Three qubits on a chain with antisymmetric exchange, and one mode with transverse coupling

With Pauli matrices X, Y, Z and an untruncated oscillator a, in units of a's quantum,
H = 0.25(Z₁ + Z₂ + Z₃) − 0.5(X₁Z₂ − Z₁X₂ + X₂Z₃ − Z₂X₃) + a†a + 0.5(X₁ − X₃)(a + a†).
Bound the ground energy E from below, by sums of squares and by constraints on the ground state's moments.

Bounds are rounded outwards (lower ones down, upper ones up). Gaps and percentages come from the printed numbers.

H is real. A Ritz state with up to 12 quanta gives E ≤ −2.44192672, which is S ≈ 0.819 below the uncoupled level at −1.623. Dropping the square A†A with A = 0.5(X₁ − X₃) + a leaves −0.5 + 0.25(Z₁ + Z₂ + Z₃) − 0.5(X₁Z₂ − Z₁X₂ − X₁X₃ + X₂Z₃ − Z₂X₃), so E ≥ −2.4958, a gap of 0.066 S.

Any other squares A†A may be dropped too, if what remains acts on the qubits alone. Letting A combine a, a† and qubit operators of the same symmetry gives −2.4440, closing 96% of that gap. Further terms in A, the best pair first, with the runners-up in brackets:
Z₂a and Z₂a†: −2.442003, 99.9% closed (in their place, the pair with X₁X₃a would reach about −2.442007 and that with X₁a −2.442071).

Allowing every A that is linear in the oscillator is the same as minimizing ⟨H⟩ over moments of degree 2 with all ⟨A†A⟩ ≥ 0, and gives −2.4419280. An eigenstate also has ⟨[H, O]⟩ = 0.
A ground state has ⟨O†[H, O]⟩ ≥ 0 as well, since O cannot lower its energy. One case limits the fourth moment:
O = a²: ⟨X₁a†²a − X₃a†²a + 2a†²a²⟩ ≤ 0.

In the table O runs over the products whose commutator fits the degree, and ⟨Oᵢ†[H, Oⱼ]⟩ is a positive matrix. A row keeps the bound from a subset of its constraints if that came out higher.
constraints | moments | lower bound | gap/S | time
degree 2: squares | 199 | −2.4419280 | 1.6e-6 | 60 ms
and [H, O] | 199 | −2.44192673* | 1.2e-8 | 90 ms
and O†[H, O] | 199 | −2.44192673* | 1.2e-8 | 0.7 s
degree 4: squares alone | 491 | −2.4419279 | 1.4e-6 | 0.5 s
and O†[H, O] for O = a² | 491 | −2.44192688 | 2.0e-7 | 0.6 s
and [H, O] | 491 | −2.44192673* | 1.2e-8 | 0.8 s
and O†[H, O] | 491 | −2.44192673* | 1.2e-8 | 10 s
*Proved, but the solver was too inaccurate to tell whether these constraints give more.
Squares of degree 4 alone gain nothing beyond numerical accuracy, as their quartic terms cannot cancel. The solver's residuals are bounded with the ground state's ‖aᵏψ‖ ≤ 1, which follows from taking those powers for O. Maximizing ⟨H⟩ under the last row's constraints gives E ≤ −2.4419246 with no trial state.

With ⟨H⟩ held below the Ritz bound, the sixth row encloses these moments of the equal mixture of ground states:
moment | first row's optimum (uncertified) | proved
⟨Z₁⟩ | −0.156 | [−0.1562, −0.1561]
⟨Z₂⟩ | −0.909 | [−0.9086, −0.9085]
⟨Z₃⟩ | −0.156 | [−0.1562, −0.1561]
⟨X₁Z₂⟩ | 0.938 | [0.9383, 0.9384]
⟨Z₁X₂⟩ | −0.292 | [−0.2918, −0.2917]
⟨X₂Z₃⟩ | 0.292 | [0.2917, 0.2918]
⟨Z₂X₃⟩ | −0.938 | [−0.9384, −0.9383]
⟨X₁a⟩ | −0.896 | [−0.8956, −0.8955]
⟨X₃a⟩ | 0.896 | [0.8955, 0.8956]